A wire network of nine cells at flux 3/10 per square

1 2 · ·
3 2 4 5
6 7 8 9

Equal digits mark the unit squares of one cell, and thin wires follow the cells' outlines. With f = 3/10 flux quanta per square, bound the lowest eigenvalue λ of (−i d/ds − a)², where a is the vector potential along a wire and junctions are Kirchhoff. In a superconductor, λ sets the Little–Parks shift of Tc.

Bounds are rounded outwards (lower ones down, upper ones up). Percentages come from the printed bounds.

From the picture's lower left corner, the junctions are at A(1, 3), B(0, 2), C(1, 2), D(2, 2), E(3, 2), F(0, 1), G(1, 1), H(2, 1), I(3, 1), J(4, 1), K(1, 0), L(2, 0), M(3, 0). A ring of length P whose flux is δ from an integer costs at least (2πδ/P)². Share out each wire's kinetic energy among rings:

cells enclosed | wires | P | flux | level | share | share×level ≥
1 | AB AC BC | 4 | 3/10 | 9π²/400 | 2/5 | 0.088
2 | AC AD CG DH GH | 6 | 3/5 | 4π²/225 | 3/10 | 0.052
3 | BC BF CG FG | 4 | 3/10 | 9π²/400 | 1/5 | 0.044
4 | DE DH EI HI | 4 | 3/10 | 9π²/400 | 1/5 | 0.044
5 | EI EJ IJ | 4 | 3/10 | 9π²/400 | 3/10 | 0.066
6 | FG FK GK | 4 | 3/10 | 9π²/400 | 1/10 | 0.022
8 | HI HL IM LM | 4 | 3/10 | 9π²/400 | 1/5 | 0.044
9 | IJ IM JM | 4 | 3/10 | 9π²/400 | 3/10 | 0.066
3, 6 | BC BF CG FK GK | 6 | 3/5 | 4π²/225 | 1/5 | 0.035
4, 5 | DE DH EJ HI IJ | 6 | 3/5 | 4π²/225 | 1/5 | 0.035
5, 9 | EI EJ IM JM | 6 | 3/5 | 4π²/225 | 1/10 | 0.017
6, 7 | FG FK GH HL KL | 6 | 3/5 | 4π²/225 | 3/10 | 0.052
7, 8 | GH GK HI IM KL LM | 6 | 3/5 | 4π²/225 | 1/10 | 0.017
8, 9 | HI HL IJ JM LM | 6 | 3/5 | 4π²/225 | 1/5 | 0.035
1, 2, 3, 4 | AB AD BF DE EI FG GH HI | 10 | 3/2 | π²/100 | 1/10 | 0.009
1, 2, 3, 6 | AB AD BF DH FK GH GK | 10 | 3/2 | π²/100 | 1/10 | 0.009
1, 2, 3, 7 | AB AD BF DH FG GK HL KL | 10 | 3/2 | π²/100 | 1/5 | 0.019
2, 4, 7, 8 | AC AD CG DE EI GK IM KL LM | 10 | 3/2 | π²/100 | 3/10 | 0.029

No wire's shares may exceed 1 in all, and each wire collects share×level from every ring through it. The phase θ is for later.

wire | cells beside it | ℓ | θ = 2πf∫x dy | share used | cost per probability
AB | 1 | 2 | 0 | 4/5 | 0.088 + 0.009 + 0.009 + 0.019 = 0.125
AC | 1, 2 | 1 | −3π/5 | 1 | 0.088 + 0.052 + 0.029 = 0.169
AD | 2 | 2 | −6π/5 | 1 | 0.052 + 0.009 + 0.009 + 0.019 + 0.029 = 0.118
BC | 1, 3 | 1 | 0 | 4/5 | 0.088 + 0.044 + 0.035 = 0.167
BF | 3 | 1 | 0 | 4/5 | 0.044 + 0.035 + 0.009 + 0.009 + 0.019 = 0.116
CG | 2, 3 | 1 | −3π/5 | 1 | 0.052 + 0.044 + 0.035 + 0.029 = 0.160
DE | 4 | 1 | 0 | 4/5 | 0.044 + 0.035 + 0.009 + 0.029 = 0.117
DH | 2, 4 | 1 | −6π/5 | 1 | 0.052 + 0.044 + 0.035 + 0.009 + 0.019 = 0.159
EI | 4, 5 | 1 | −9π/5 | 1 | 0.044 + 0.066 + 0.017 + 0.009 + 0.029 = 0.165
EJ | 5 | 2 | −12π/5 | 3/5 | 0.066 + 0.035 + 0.017 = 0.118
FG | 3, 6 | 1 | 0 | 9/10 | 0.044 + 0.022 + 0.052 + 0.009 + 0.019 = 0.146
FK | 6 | 2 | 0 | 7/10 | 0.022 + 0.035 + 0.052 + 0.009 = 0.118
GH | 2, 7 | 1 | 0 | 9/10 | 0.052 + 0.052 + 0.017 + 0.009 + 0.009 = 0.139
GK | 6, 7 | 1 | −3π/5 | 1 | 0.022 + 0.035 + 0.017 + 0.009 + 0.019 + 0.029 = 0.131
HI | 4, 8 | 1 | 0 | 1 | 0.044 + 0.044 + 0.035 + 0.017 + 0.035 + 0.009 = 0.184
HL | 7, 8 | 1 | −6π/5 | 9/10 | 0.044 + 0.052 + 0.035 + 0.019 = 0.150
IJ | 5, 9 | 1 | 0 | 1 | 0.066 + 0.066 + 0.035 + 0.035 = 0.202
IM | 8, 9 | 1 | −9π/5 | 1 | 0.044 + 0.066 + 0.017 + 0.017 + 0.029 = 0.173
JM | 9 | 2 | −12π/5 | 3/5 | 0.066 + 0.017 + 0.035 = 0.118
KL | 7 | 1 | 0 | 9/10 | 0.052 + 0.017 + 0.019 + 0.029 = 0.117
LM | 8 | 1 | 0 | 4/5 | 0.044 + 0.017 + 0.035 + 0.029 = 0.125

The cheapest wire bounds the whole, so λ ≥ 0.116, set by BF. From above, London's trial state has constant modulus. If its phase winds (0, 1, 0, 0, 0, 0, 0, 1, 0) times around the cells, its loop currents 2πj obey Kirchhoff's equations, with lengths as resistances and winding − flux as the source:

4j₁ − j₂ − j₃ = −3/10
−j₁ + 6j₂ − j₃ − j₄ − j₇ = 1 − 3/5
−j₁ − j₂ + 4j₃ − j₆ = −3/10
−j₂ + 4j₄ − j₅ − j₈ = −3/10
−j₄ + 4j₅ − j₉ = −3/10
−j₃ + 4j₆ − j₇ = −3/10
−j₂ − j₆ + 4j₇ − j₈ = −3/10
−j₄ − j₇ + 4j₈ − j₉ = 1 − 3/10
−j₅ − j₈ + 4j₉ = −3/10

Thus j ≈ (−0.1080, 0.0015, −0.1335, −0.0726, −0.1114, −0.1275, −0.0766, 0.1194, −0.0730), and Σj×(right side) ≈ 0.2950. Times 4π², over the total length 26, this gives λ ≤ 0.4480. The windings (0, 1, 0, 0, 0, 1, 0, 1, 0) give the next-lowest value, 0.5098.

Solving on each wire gives an exact count. The levels below k² number Σ⌊kℓ/π⌋ plus the negative pivots of the Hermitian matrix with diagonal Σ cot kℓ and off-diagonals −Σexp(iθ)/sin kℓ.

Here every kℓ is below π, so only the pivots count.

k | pivots, A to M | count
0.5779 | 2.41, 3.01, 2.18, 2.55, 2.19, 1.61, 3.36, 2.49, 2.65, 0.811, 2.21, 0.581, 0.057 | 0
0.578 | 2.41, 3.01, 2.18, 2.54, 2.19, 1.61, 3.36, 2.48, 2.64, 0.807, 2.21, 0.557, −0.010 | 1

The count gives 0.33396 ≤ λ ≤ 0.33409. The rings reach 35% of that upper bound, and London's exceeds it by 34%.

The three methods at this and other fields:

flux f | rings' bound, best shares | λ | London's bound | windings
1/16 | 0.0230 | 0.0434 to 0.0435 | 0.0444 | (0, 0, 0, 0, 0, 0, 0, 0, 0)
1/8 | 0.0817 | 0.150 to 0.151 | 0.178 | (0, 0, 0, 0, 0, 0, 0, 0, 0)
3/16 | 0.104 | 0.223 to 0.224 | 0.245 | (0, 1, 0, 0, 0, 0, 0, 0, 0)
1/4 | 0.148 | 0.290 to 0.291 | 0.389 | (0, 1, 0, 0, 0, 0, 0, 1, 0)
3/10 | 0.125 | 0.33396 to 0.33409 | 0.448 | (0, 1, 0, 0, 0, 0, 0, 1, 0)
3/8 | 0.129 | 0.371 to 0.372 | 0.541 | (0, 1, 1, 0, 1, 0, 0, 1, 0)
1/2 | 0.154 | 0.362 to 0.363 | 0.520 | (0, 1, 1, 1, 0, 0, 1, 0, 1)